Choosing operators to bound an electron attachment energy: 4 electrons in 4 orbitals of the cation [CH2+]N1C=C1 with its H5–C1–N–C3 dihedral at 90°

The cation C₃H₄N⁺ (SMILES [CH2+]N1C=C1, with its heavy atoms numbered from the left), turned about its C1–N bond so that the dihedral H5–C1–N–C3 is 90° (from 180°). Bond lengths in Å: C1–N 1.25; C1–H5 1.08. We keep 4 electrons in 4 localized RHF/6-31G orbitals, and freeze the other 24. Filled in the mean field: 1 = σ(C1–H5), 2 = p(N). Empty: 3 = π*(C1–N), 4 = σ*(C1–H5).

Let a_p and b_p remove an up and a down electron from orbital p, and E_pq = a_p†a_q + b_p†b_q. Then H = Σ h_pq E_pq + ½ Σ (pq|rs) (E_pq E_rs − δ_qr E_ps) is defined by these rounded integrals, with h_pq = h_qp and (pq|rs) = (qp|rs) = (rs|pq). Any others are set to zero. That can drop small repulsion integrals, apart from their mean field, which we add to h. With that and the rounding, this H is only a model of the active space. Energies are in millihartree.
h11 = −2271, h22 = −1928, h33 = −1756, h44 = −1334, h12 = 92, h13 = 12, h14 = −113, h23 = 4, h24 = 7, h34 = −49
(11|11) = 709, (11|22) = 309, (11|33) = 451, (11|44) = 645, (22|22) = 612, (22|33) = 432, (22|44) = 308, (33|33) = 517, (33|44) = 430, (44|44) = 642
(12|12) = 7, (13|13) = 37, (14|14) = 158, (23|23) = 46, (24|24) = 13, (34|34) = 23
(11|12) = 6, (11|13) = −13, (11|14) = 16, (11|23) = 45, (11|24) = −31, (11|34) = 8, (22|12) = −15, (22|13) = 2, (22|14) = 49, (22|23) = −83, (22|24) = 42, (22|34) = −19, (33|12) = −11, (33|13) = −2, (33|14) = 100, (33|23) = 11, (33|24) = 4, (33|34) = −7, (44|12) = 8, (44|13) = −12, (44|14) = −20, (44|23) = 37, (44|24) = −32, (44|34) = 7
(12|13) = 10, (12|14) = −13, (12|23) = 2, (12|34) = 8, (13|14) = 9, (13|23) = −2, (13|24) = 8, (13|34) = 24, (14|23) = 15, (14|24) = 10, (14|34) = −3, (23|24) = −16, (23|34) = 6, (24|34) = 3

Let E₁ be the lowest energy of this finite-basis H for 4 electrons with total spin 0 (sector 1), and E₂ that for 5 electrons with total spin 1/2 (sector 2), in the same orbitals. To bound E₂ − E₁ we need both energies from both sides. ⟨H⟩ is linear in the moments γ_pq = ⟨E_pq⟩ and Γ(pq|rs) = ⟨E_pq E_rs⟩ − δ_qr γ_ps, the spin-free one- and two-electron reduced density matrices (RDMs). As H is real, we can take the state to be real, with γ_pq = γ_qp and Γ(pq|rs) = Γ(rs|pq) = Γ(qp|sr). Minimizing ⟨H⟩ over all values of the moments that meet a chosen set of necessary conditions is a semidefinite program, and gives a lower bound (the variational 2-RDM method, or bootstrap).

Our operators are the excitations E_pq, the triplet excitations M_pq = √6 b_p†a_q, the singlet pairs S_pq = b_q a_p + b_p a_q, the triplet pairs T_pq = √6 a_q a_p, the hole pairs S† and T†, and c_p = √2 a_p and c†. The square roots only clear fractions. Averaging a state over all directions of its spin leaves γ and Γ unchanged, so we always do so, for trial states too. Then γ and Γ determine the averages of our operators' products. Normal ordering gives
⟨M_pq†M_rs⟩ = 3δ_pr γ_qs − Γ(qp|rs) − 2Γ(qs|rp)
⟨S_pq†S_rs⟩ = Γ(pr|qs) + Γ(ps|qr)
⟨T_pq†T_rs⟩ = Γ(pr|qs) − Γ(ps|qr)
For holes, add 2δ_pq w_rs + 2δ_rs w_pq − δ_ps w_rq − δ_rq w_ps to each Γ(pq|rs), where w = δ − γ.

The N-representability conditions that we impose are:
- Sum rules, two for the number of electrons and one for the total spin: in sector 1, Σ γ_pp = 4, Σ_r Γ(pq|rr) = 3γ_pq and Σ_r Γ(pr|rq) = 0, and in sector 2, Σ γ_pp = 5, Σ_r Γ(pq|rr) = 4γ_pq and Σ Γ(pq|qp) = −4.
- Box bounds: 0 ≤ γ_pp ≤ 2, 0 ≤ Γ(pp|qq) ≤ 4, and any other γ is within ±1 and Γ within ±2.
- ⟨A†A⟩ ≥ 0 for each single operator A above.
- The square O†O has ⟨O†O⟩ ≥ 0 for every real combination O of the operators in a chosen basis, so that their moment matrix ⟨A†B⟩ is positive semidefinite. It has a block for each type of operator, and the constant 1 counts as type E. Complete blocks give the P (S, T), Q (S†, T†) and G (E, M) conditions.

This H is small enough to diagonalize, so we do that first. To make a trial state for each sector, we take the main kets of its exact lowest state, and optimize and round their amplitudes. Each trial state, which we don't normalize, gives an upper bound. In its kets, pq creates the singlet pair a_p†b_q† + a_q†b_p†, pp creates a_p†b_p†, and a lone p creates a_p†.
ψ₁ = 200|11 22⟩ − 18|22 44⟩ − 13|11 33⟩ − 6|22 33⟩ + 4|11 23⟩ + 3|12 34⟩ − 3|22 34⟩ + 2|11 34⟩ + 2|12 33⟩ + 2|12 44⟩ + |33 44⟩
Its energy is U₁ ≈ −5874.395, and its correlation energy, counted from its first ket, is 19.4. The orbitals hold 1.98, 1.99, 0.01 and 0.02 electrons.

ψ₂ = 500|11 22 3⟩ + 63|11 22 4⟩ − 50|14 22 3⟩ − 42|22 44 3⟩ + 18|11 33 2⟩ − 18|13 22 4⟩ + 12|22 33 1⟩ + 8|11 34 2⟩ − 6|11 33 4⟩ − 4|11 44 3⟩ − 4|12 33 4⟩ + 4|12 44 3⟩
Its energy is U₂ ≈ −5966.425, and its correlation energy, counted from the determinant of its most occupied natural orbitals, is 16.1. The orbitals hold 1.97, 2.00, 0.99 and 0.04 electrons. We also solve each sector with complete blocks beforehand, and use those bounds and the exact energies to decide when to stop.

Each sector's gap is its U minus its lower bound, a gain is a rise of that bound, and the window on E₂ − E₁ is the sum of the two gaps. We use one basis for both sectors. We start with the operators that come nearest to annihilating ψ₁:
Block E: all but the constant, E11, E22, E31, E32, E41 and E42
Block M: all but M31, M32, M41 and M42
Block S: all but S11, S12 and S22
Block S†: all but S33†, S34† and S44†
Block T: all but T12
Block T†: all but T34†
Block c: c3, c4
Block c†: c1†, c2†
The bounds are then −6609 and −6703.

At each step we look for single operators or groups of up to three that would rule out either sector's minimizer, and shortlist them by cheap estimates that use the trial states. We try each candidate by solving both sectors again, and keep the one that narrows the window most per operator. Those that we show or work through are picked afterwards: the winner, the best for each sector alone, and a sample that favours the better ones. We give each with the lowest eigenvalue that its block would have at each sector's minimizer. It can gain only where that is negative. Choices are made before rounding, and ties or very near ties are broken arbitrarily. Gains, losses and computed bounds follow from the rounded gaps, so a very small gain or loss shows as zero. Moments, matrix entries, weights and other diagnostics are each rounded from unrounded values, so they can disagree in the last digits, or show as zero when small. Numbers are computed in floating point unless they are called proved. Proved bounds are rounded outwards, and their differences come from the printed numbers. By the minimizer we mean the optimal moments, taken near their analytic centre if they aren't unique.

The dual solution is a certificate: it writes ⟨H⟩ as the bound plus nonnegative terms, such as weighted squares. A term's slack is its value in ψ, so the slacks add up to the gap and show where the bound, or ψ, falls short. In a tight certificate, an operator's square can therefore have a large weight only if the operator nearly annihilates ψ. A certificate's split into squares isn't unique, so squares that we quote in different places can come from different splits.

Step 1. The gaps are 735 and 737. We try 19 candidates, and show 7.
Sector 1. Terms with most slack, taking at most one from each block: 158(2 + Γ(14|14)) has 288; 46(2 + Γ(23|23)) has 86.
The minimizer in sector 2 has Γ(13|14) = −2 (0.01 in ψ₂; coefficient 18 in ⟨H⟩, counting every term with this moment) and Γ(14|24) = −2 (−0.02 in ψ₂; coefficient 20 in ⟨H⟩). For A = M14, B = M31, C = M32 and D = M42,
⟨A†A⟩ = 3γ44 − 2Γ(11|44) − Γ(14|41) = 0.01
⟨A†B⟩ = −3Γ(13|14) = 6, ⟨B†B⟩ = 3γ11 − 2Γ(11|33) − Γ(13|31) = 3.02
⟨A†C⟩ = −2Γ(13|24) − Γ(14|23) = 6, ⟨B†C⟩ = 3γ12 − 2Γ(12|33) − Γ(13|32) = 0.00, ⟨C†C⟩ = 3γ22 − 2Γ(22|33) − Γ(23|32) = 3.03
⟨A†D⟩ = −3Γ(14|24) = 6, ⟨B†D⟩ = −2Γ(12|43) − Γ(13|42) = 0.00, ⟨C†D⟩ = −2Γ(22|34) − Γ(23|42) = −0.40, ⟨D†D⟩ = 3γ22 − 2Γ(22|44) − Γ(24|42) = 5.89
So O = A − 0.5B − 0.5C − 0.4D has ⟨O†O⟩ = −14, against 2.3 in ψ₂.
add | eigenvalue in sector 1 | in sector 2 | gain in sector 1 | in sector 2
E22, E31, E41 | −5.7 | −4.3 | 537 | 539
E31 | −3.5 | −3.5 | 153 | 150
E31, E41, E42 | −5.5 | −5.5 | 620 | 625
E41 | −3.4 | −3.1 | 425 | 424
M31, M32, M42 | −16 | −16 | 430 | 428
M41 | −10 | −9.4 | 422 | 421
S11 | −5.7 | −5.2 | 409 | 394
We keep E41, which moves an electron from σ(C1–H5) to σ*(C1–H5). To see why E14 and E41 go together, note that E14|22 44⟩ = E41|11 22⟩. These kets have amplitudes −18 and 200 in ψ₁, so they cancel in E14 + 0.09 E41. Its square averages to 0.0011 in ψ₁, against 0.017 for E14 alone. The new certificate in sector 1 has E41 in the square of E14 + 0.2 E41 + 0.19 E23 + 0.13 E24 + …, with weight 392, and its cross terms with E41 supply all of the coefficient 158 of Γ(14|14) in ⟨H⟩.

Step 2. The gaps are 310 and 313. We try 17 candidates, and show 6.
Sector 1. Slack in each block or other part of the certificate, leaving out any that rounds to zero: box bounds 289, E 11, M 2, S 2, S† 4, T 1, T† 1.
Sector 1. Terms with most slack: 46(2 + Γ(23|23)) has 86; 37(2 + Γ(13|13)) has 72.
Sector 1. The off-diagonal moments that lower the minimizer's energy most, relative to ψ₁, are Γ(11|23) = −2 (0.07 in ψ₁; coefficient 90 in ⟨H⟩), Γ(23|23) = −2 (−0.13 in ψ₁; coefficient 46 in ⟨H⟩) and Γ(13|13) = −2 (−0.06 in ψ₁; coefficient 37 in ⟨H⟩).
The minimizer in sector 2 has Γ(23|23) = −2 (0.00 in ψ₂; coefficient 46 in ⟨H⟩) and Γ(23|24) = 2 (0.01 in ψ₂; coefficient −32 in ⟨H⟩). For A = M32, B = M23 and C = M24,
⟨A†A⟩ = 3γ22 − 2Γ(22|33) − Γ(23|32) = 2.99
⟨A†B⟩ = −3Γ(23|23) = 6, ⟨B†B⟩ = 3γ33 − 2Γ(22|33) − Γ(23|32) = 0.05
⟨A†C⟩ = −3Γ(23|24) = −6, ⟨B†C⟩ = 3γ34 − 2Γ(22|34) − Γ(23|42) = 0.00, ⟨C†C⟩ = 3γ44 − 2Γ(22|44) − Γ(24|42) = 0.01
So O = A − 0.8B + 0.8C has ⟨O†O⟩ = −16, against 3.0 in ψ₂.
add | eigenvalue 1 | eigenvalue 2 | gain 1 | gain 2
E32 | −2.8 | −3.0 | 158 | 158
E42 | −2.8 | −2.6 | 119 | 117
M31 | −6.9 | −7.4 | 113 | 111
M32 | −9.4 | −10 | 186 | 190
S12 | −3.8 | −3.7 | 44 | 39
S44† | −2.6 | −2.6 | 34 | 35
We keep M32, which moves an electron from p(N) to π*(C1–N) and flips its spin.

Step 3. The gaps are 123.9 and 123.1. We try 15 candidates, and show 7.
Sector 2. Slack by part: box bounds 100, E 10, M 9, S 1, S† 1, T 1, T† 1.
The minimizer in sector 2 has Γ(13|13) = −2 (0.00 in ψ₂; coefficient 37 in ⟨H⟩), γ11 = 1.95, γ33 = 1.01, Γ(11|11) = 1.90 and Γ(33|33) = 0.03. For O = S11† + S33†,
⟨O†O⟩ = [4 − 4γ11 + 2Γ(11|11)] + [4 − 4γ33 + 2Γ(33|33)] + 4Γ(13|13) = 0.00 + 0.02 − 8.00 = −7.98, against 0.09 in ψ₂.
add | eigenvalue 1 | eigenvalue 2 | gain 1 | gain 2
E42 | −1.3 | −1.3 | 26.6 | 24.9
M31 | −3.8 | −4.7 | 73.1 | 72.7
S11 | −2.6 | −2.6 | 78.4 | 74.2
S12 | −0.11 | −0.041 | 4.1 | 1.0
S22 | −2.6 | −2.5 | 27.5 | 25.4
S33† | −2.6 | −4.0 | 75.3 | 79.8
S44† | −2.6 | −2.6 | 36.9 | 36.2
We keep S33†, which puts a singlet pair into π*(C1–N).

Step 4. The gaps are 48.6 and 43.3. We try 14 candidates, and show 9.
Sector 1. Terms with most slack: 13(2 + Γ(24|24)) has 26; the square of E14 + 0.21 E41 + 0.18 E13 + 0.15 E24 + … with weight 362 has 10.
Sector 1. Off the diagonal, the energy is lowered most by Γ(24|24) = −2 (0.00 in ψ₁; coefficient 13 in ⟨H⟩), Γ(14|14) = −0.34 (−0.18 in ψ₁; coefficient 158 in ⟨H⟩) and Γ(14|22) = −0.10 (0.00 in ψ₁; coefficient 98 in ⟨H⟩).
Sector 2. Slack by part: box bounds 25.8, E 8.1, M 6.0, S 0.7, S† 1.3, T 0.7, T† 0.7.
The minimizer in sector 1 has Γ(14|14) = −0.34 (−0.18 in ψ₁; coefficient 158 in ⟨H⟩), Γ(11|11) = 1.92 and Γ(44|44) = 0.004. For O = S44 + 0.2 S11,
⟨O†O⟩ = 2Γ(44|44) + 0.08Γ(11|11) + 0.8Γ(14|14) = 0.008 + 0.154 − 0.272 = −0.110, against 0.049 in ψ₁.
add | eigenvalue 1 | eigenvalue 2 | gain 1 | gain 2
E11 | −0.0027 | −0.030 | 0.2 | 1.6
E32 | −0.046 | −0.020 | 3.0 | 1.1
E42 | −1.3 | −1.3 | 26.5 | 25.6
M42 | −3.8 | −3.8 | 27.3 | 26.5
S11 | −0.15 | −0.10 | 10.7 | 5.5
S12 | −0.077 | −0.020 | 2.1 | 0.4
S22 | −2.5 | −2.5 | 26.1 | 24.8
S34† | −0.10 | −0.13 | 4.1 | 4.5
S44† | −2.6 | −2.6 | 36.5 | 35.4
We keep S44†, which puts a singlet pair into σ*(C1–H5). Note that S11†|22 44⟩ = S44†|11 22⟩. These kets have amplitudes −18 and 200 in ψ₁, so they cancel in S11† + 0.09 S44†. Its square averages to 0.0054 in ψ₁, against 0.037 for S11† alone. The new certificate in sector 1 has S44† in the square of S11† − 0.19 S14† + 0.16 S22† + 0.12 S44† + …, with weight 167, and its cross terms with S44† supply all of the coefficient 13 of Γ(24|24) in ⟨H⟩.

Step 5. The gaps are 12.13 and 7.93. We try 18 candidates, and show 8.
The minimizer in sector 1 has Γ(14|23) = −0.28 (−0.03 in ψ₁; coefficient 30 in ⟨H⟩) and Γ(11|22) = 3.87 (3.94 in ψ₁). For A = S12† and B = S34†,
⟨A†A⟩ = 2 − γ11 − γ22 + Γ(11|22) + Γ(12|21) = 0.014
⟨A†B⟩ = Γ(13|24) + Γ(14|23) = −0.39, ⟨B†B⟩ = 2 − γ33 − γ44 + Γ(33|44) + Γ(34|43) = 1.96
So O = A + 0.2B has ⟨O†O⟩ = −0.064, against 0.058 in ψ₁.
add | eigenvalue 1 | eigenvalue 2 | gain 1 | gain 2
E22 | −0.0072 | −0.012 | 0.19 | 0.32
E42 | −0.0058 | −0.000026 | 0.35 | 0.00
M31 | −0.10 | −0.040 | 2.94 | 0.89
M31, M41 | −0.19 | −0.093 | 5.75 | 4.37
S11, S12 | −0.11 | −0.045 | 6.58 | 1.58
S34† | −0.11 | −0.13 | 5.69 | 4.46
T12 | −0.00036 | −0.000069 | 0.01 | 0.00
T34† | −0.00036 | −0.015 | 0.01 | 0.26
We keep S34†, which puts a singlet pair into π*(C1–N) and σ*(C1–H5). The new certificate in sector 1 has S34† in the square of S12† + 0.94 S11† − 0.63 S22† + 0.12 S34† + …, with weight 74, and its cross terms with S34† supply 17 of the coefficient 30 of Γ(14|23) in ⟨H⟩.

Step 6. The gaps are 6.44 and 3.47. We try 15 candidates, and show 5.
The minimizer in sector 1 has Γ(44|44) = 0.007 (0.016 in ψ₁), Γ(14|14) = −0.207 (−0.178 in ψ₁; coefficient 158 in ⟨H⟩) and Γ(11|11) = 1.97. For O = S44 + 0.1 S11,
⟨O†O⟩ = 2Γ(44|44) + 0.02Γ(11|11) + 0.4Γ(14|14) = 0.014 + 0.039 − 0.083 = −0.030, against 0.0012 in ψ₁.
add | eigenvalue 1 | eigenvalue 2 | gain 1 | gain 2
E32 | −0.036 | −0.0016 | 1.78 | 0.05
E42 | −0.0028 | −0.00063 | 0.19 | 0.02
M31, M41, M42 | −0.045 | −0.027 | 1.66 | 2.17
M41 | −0.017 | −0.026 | 0.54 | 1.60
S11 | −0.035 | −0.023 | 2.00 | 0.62
We keep S11, which takes a singlet pair from σ(C1–H5). Note that S44|22 44⟩ = S11|11 22⟩. These kets have amplitudes −18 and 200 in ψ₁, so they cancel in S44 + 0.09 S11. Its square averages to 0.00082 in ψ₁, against 0.033 for S44 alone. The new certificate in sector 1 has S11 in the square of S44 − 0.23 S14 − 0.11 S24 + 0.1 S11 + …, with weight 108, and its cross terms with S11 supply 41 of the coefficient 158 of Γ(14|14) in ⟨H⟩.

Step 7. The gaps are 4.44 and 2.848. We try 16 candidates, and show 8.
Sector 1. Terms with most slack: the square of E14 + 0.82 E23 − 0.5 E13 + 0.25 E33 + … with weight 51 has 1.3; the square of S22† − 0.59 S12† + 0.33 S11† − 0.26 S23† + … with weight 104 has 0.7.
Sector 2. Slack by part: E 0.18, M 0.84, S 0.55, S† 1.09, T 0.16, T† 0.03.
Sector 2. Terms with most slack: the square of S13† − 0.45 S24† + 0.36 S12† + 0.35 S11† + … with weight 79 has 0.8; the square of M14 − 0.88 M11 − 0.49 M22 + 0.21 M44 + … with weight 101 has 0.7; the square of S34 − 0.27 S33 + 0.16 S44 + 0.16 S13 + … with weight 45 has 0.5.
The minimizer in sector 2 has Γ(14|14) = −0.184 (−0.161 in ψ₂; coefficient 158 in ⟨H⟩) and Γ(13|34) = −0.03 (0.02 in ψ₂; coefficient 48 in ⟨H⟩). For A = M14, B = M41 and C = M33,
⟨A†A⟩ = 3γ44 − 2Γ(11|44) − Γ(14|41) = 0.056
⟨A†B⟩ = −3Γ(14|14) = 0.553, ⟨B†B⟩ = 3γ11 − 2Γ(11|44) − Γ(14|41) = 5.82
⟨A†C⟩ = −2Γ(13|34) − Γ(14|33) = 0.200, ⟨B†C⟩ = −2Γ(13|34) − Γ(14|33) = 0.20, ⟨C†C⟩ = 3γ33 − 3Γ(33|33) = 2.95
So O = A − 0.1B − 0.06C has ⟨O†O⟩ = −0.0074, against 0.0048 in ψ₂.
add | eigenvalue 1 | eigenvalue 2 | gain 1 | gain 2
E11 | −0.0024 | −0.0013 | 0.11 | 0.028
E22 | −0.0027 | −0.0011 | 0.12 | 0.034
E31 | −0.0030 | −0.0056 | 0.09 | 0.179
E32 | −0.035 | −0.0014 | 1.59 | 0.053
M41 | −0.0062 | −0.010 | 0.14 | 0.975
M42 | −0.0076 | −0.00049 | 0.12 | 0.041
S12 | −0.0079 | −0.0023 | 0.32 | 0.097
T34† | −0.0045 | −0.0034 | 0.04 | 0.032
We keep E32, which moves an electron from p(N) to π*(C1–N).

Step 8. The gaps are 2.853 and 2.795. We try 16 candidates, and show 7.
The minimizer in sector 2 has γ44 = 0.0473 (0.0447 in ψ₂) and γ13 = −0.034 (−0.020 in ψ₂; coefficient 24 in ⟨H⟩). For A = T14†, B = T13† and C = T34†,
⟨A†A⟩ = 6 − 3γ11 − 3γ44 + Γ(11|44) − Γ(14|41) = 0.0045
⟨A†B⟩ = −3γ34 + Γ(11|34) − Γ(13|41) = −0.0083, ⟨B†B⟩ = 6 − 3γ11 − 3γ33 + Γ(11|33) − Γ(13|31) = 0.056
⟨A†C⟩ = −3γ13 + Γ(13|44) − Γ(14|43) = 0.1180, ⟨B†C⟩ = 3γ14 + Γ(13|34) − Γ(14|33) = −0.310, ⟨C†C⟩ = 6 − 3γ33 − 3γ44 + Γ(33|44) − Γ(34|43) = 2.93
So O = A − 0.2B − 0.06C has ⟨O†O⟩ = −0.0010, against 0.0046 in ψ₂.
add | eigenvalue 1 | eigenvalue 2 | gain 1 | gain 2
E11 | −0.0014 | −0.00070 | 0.035 | 0.013
E11, E22 | −0.0040 | −0.00070 | 0.216 | 0.017
E42 | −0.0017 | −0.000060 | 0.022 | 0.003
M41 | −0.023 | −0.011 | 0.417 | 1.098
M42 | −0.0022 | −0.00040 | 0.036 | 0.035
T12 | −0.000044 | −0.00020 | 0.002 | 0.006
T34† | −0.000044 | −0.0010 | 0.002 | 0.011
We keep M41, which moves an electron from σ(C1–H5) to σ*(C1–H5) and flips its spin. Note that M14|22 44 3⟩ = −M41|11 22 3⟩. These kets have amplitudes −42 and 500 in ψ₂, so they cancel in M14 − 0.084 M41. Its square averages to 0.0047 in ψ₂, against 0.045 for M14 alone. The new certificate in sector 2 has M41 in the square of M14 − 0.17 M44 + 0.12 M22 − 0.11 M41 + …, with weight 172, and its cross terms with M41 supply 109 of the coefficient 158 of Γ(14|14) in ⟨H⟩.

Step 9. The gaps are 2.436 and 1.697. We try 16 candidates, and show 7.
The minimizer in sector 1 has Γ(23|24) = 0.041 (0.020 in ψ₁; coefficient −32 in ⟨H⟩) and γ34 = 0.0057 (0.0034 in ψ₁; coefficient −98 in ⟨H⟩). For A = M23, B = M24, C = M32 and D = M42,
⟨A†A⟩ = 3γ33 − 2Γ(22|33) − Γ(23|32) = 0.0476
⟨A†B⟩ = 3γ34 − 2Γ(22|34) − Γ(23|42) = 0.0007, ⟨B†B⟩ = 3γ44 − 2Γ(22|44) − Γ(24|42) = 0.0146
⟨A†C⟩ = −3Γ(23|23) = 0.453, ⟨B†C⟩ = −3Γ(23|24) = −0.122, ⟨C†C⟩ = 3γ22 − 2Γ(22|33) − Γ(23|32) = 5.92
⟨A†D⟩ = −3Γ(23|24) = −0.122, ⟨B†D⟩ = −3Γ(24|24) = 0.105, ⟨C†D⟩ = −2Γ(22|34) − Γ(23|42) = −0.02, ⟨D†D⟩ = 3γ22 − 2Γ(22|44) − Γ(24|42) = 5.90
So O = A − B − 0.1C + 0.04D has ⟨O†O⟩ = −0.0036, against 0.0095 in ψ₁.
add | eigenvalue 1 | eigenvalue 2 | gain 1 | gain 2
1 | −0.0022 | −0.00035 | 0.162 | 0.022
E11, E22, E42 | −0.0054 | −0.00061 | 0.781 | 0.037
E31 | −0.0017 | −0.0032 | 0.098 | 0.119
M31 | −0.00045 | −0.0049 | 0.004 | 0.368
M31, M42 | −0.0084 | −0.0076 | 0.210 | 0.635
M42 | −0.0067 | −0.0026 | 0.160 | 0.163
S22 | −0.013 | −0.00046 | 0.500 | 0.013
We keep S22, which takes a singlet pair from p(N). Note that S33|11 33⟩ = S22|11 22⟩. These kets have amplitudes −13 and 200 in ψ₁, so they cancel in S33 + 0.065 S22. Its square averages to 0.0044 in ψ₁, against 0.021 for S33 alone. The new certificate in sector 1 has S22 in the square of S34 − 0.9 S33 − 0.67 S44 − 0.1 S22 + …, with weight 29, and its cross terms with S22 supply 11 of the coefficient 46 of Γ(23|23) in ⟨H⟩.

Step 10. The gaps are 1.936 and 1.684. We try 14 candidates, and show 8.
Sector 2. Slack by part: E 0.08, M 0.76, S 0.21, S† 0.44, T 0.07, T† 0.12.
The minimizer in sector 1 has Γ(14|24) = −0.038 (−0.020 in ψ₁; coefficient 20 in ⟨H⟩) and Γ(14|23) = −0.063 (−0.030 in ψ₁; coefficient 30 in ⟨H⟩). For A = S44, B = S34, C = S11 and D = S12,
⟨A†A⟩ = 2Γ(44|44) = 0.0336
⟨A†B⟩ = 2Γ(34|44) = 0.0044, ⟨B†B⟩ = Γ(33|44) + Γ(34|43) = 0.008
⟨A†C⟩ = 2Γ(14|14) = −0.363, ⟨B†C⟩ = 2Γ(13|14) = −0.055, ⟨C†C⟩ = 2Γ(11|11) = 3.95
⟨A†D⟩ = 2Γ(14|24) = −0.075, ⟨B†D⟩ = Γ(13|24) + Γ(14|23) = −0.098, ⟨C†D⟩ = 2Γ(11|12) = 0.00, ⟨D†D⟩ = Γ(11|22) + Γ(12|21) = 1.97
So O = A + 0.6B + 0.1C + 0.07D has ⟨O†O⟩ = −0.0070, against 0.0022 in ψ₁.
add | eigenvalue 1 | eigenvalue 2 | gain 1 | gain 2
1, E31, E42 | −0.0046 | −0.0032 | 0.377 | 0.159
E31 | −0.0022 | −0.0031 | 0.154 | 0.117
E42 | −0.0021 | −0.000046 | 0.124 | 0.003
M31 | −0.0031 | −0.0049 | 0.035 | 0.367
M31, M42 | −0.0072 | −0.0075 | 0.120 | 0.631
M42 | −0.0023 | −0.0025 | 0.031 | 0.162
S12 | −0.0054 | −0.0016 | 0.237 | 0.021
T12 | 0 | −0.000007 | 0.000 | 0.000
We keep M31, which moves an electron from σ(C1–H5) to π*(C1–N) and flips its spin.

Step 11. The gaps are 1.901 and 1.317. We try 13 candidates, and show 8.
The minimizer in sector 1 has Γ(14|24) = −0.036 (−0.020 in ψ₁; coefficient 20 in ⟨H⟩), Γ(14|14) = −0.1817 (−0.178 in ψ₁; coefficient 158 in ⟨H⟩), Γ(11|11) = 1.98, Γ(11|12) = 0.00, Γ(11|22) = 3.93, Γ(12|21) = −1.96 and Γ(44|44) = 0.0168. For O = S44 + 0.1 S11 + 0.04 S12,
⟨O†O⟩ = 2Γ(44|44) + 0.02Γ(11|11) + 0.0016[Γ(11|22) + Γ(12|21)] + 0.4Γ(14|14) + 0.16Γ(14|24) + 0.016Γ(11|12) = 0.0336 + 0.0396 + 0.0032 − 0.0727 − 0.0058 + 0.0000 = −0.0021, against 0.0012 in ψ₁.
add | eigenvalue 1 | eigenvalue 2 | gain 1 | gain 2
E11 | −0.0014 | −0.00024 | 0.077 | 0.002
E11, E22 | −0.0040 | −0.00024 | 0.303 | 0.006
E22 | −0.0015 | −0.00016 | 0.086 | 0.002
E31 | −0.0020 | −0.0011 | 0.127 | 0.051
M42 | −0.0043 | −0.0035 | 0.085 | 0.264
S12 | −0.0041 | −0.00027 | 0.205 | 0.009
T12 | −0.00022 | 0.0009 | 0.001 | 0.000
T34† | −0.00022 | −0.00048 | 0.001 | 0.006
We keep M42, which moves an electron from p(N) to σ*(C1–H5) and flips its spin.

With 11 operators added, the gaps are 1.816 and 1.053. We stop here, because little is left to gain in this way. Complete blocks would leave 1.185 and 0.981.

The sum-of-squares certificate for the conditions that we chose, rounded to rational numbers and verified in exact arithmetic, proves E₁ ≥ −5876.211. These are some of its main squares:
weight | operator | slack
196 | S11† + 0.15 S12† + 0.09 S44† + 0.04 S22† + … | 0.04
177 | E14 + 0.21 E43 + 0.18 E33 − 0.17 E34 + … | 0.36
59 | S44 − 0.42 S34 + 0.32 S33 − 0.11 S13 + … | 0.07
36 | M14 + 0.41 M23 + 0.18 M24 + 0.17 M43 + … | 0.07
Since S11† puts an electron into the nearly full σ(C1–H5), it nearly annihilates ψ₁, and its square averages to only 0.037 there.

The sum-of-squares certificate for the conditions that we chose, rounded to rational numbers and verified in exact arithmetic, proves E₂ ≥ −5967.478. These are some of its main squares:
weight | operator | slack
296 | S14† + 0.14 S24† + 0.12 S11† − 0.08 S44† + … | 0.04
252 | M14 + 0.2 M11 + 0.15 M24 − 0.1 M41 + … | 0.39
89 | S33† + 0.25 S34† + 0.25 S13† + 0.09 S11† + … | 0.02
37 | M21 − 0.73 M44 − 0.51 M22 + 0.21 M34 + … | 0.15
Since S14† puts an electron into the nearly full σ(C1–H5), it nearly annihilates ψ₂, and its square averages to only 0.026 there.

With the trial states, we have proved −5876.211 ≤ E₁ ≤ −5874.395 and −5967.478 ≤ E₂ ≤ −5966.424, and so −93.083 ≤ E₂ − E₁ ≤ −90.213. In particular, sector 2 is the lower. This holds for this rounded H, and is not a bound for the real molecule. Our earlier diagonalization gave E₂ − E₁ ≈ −91.834.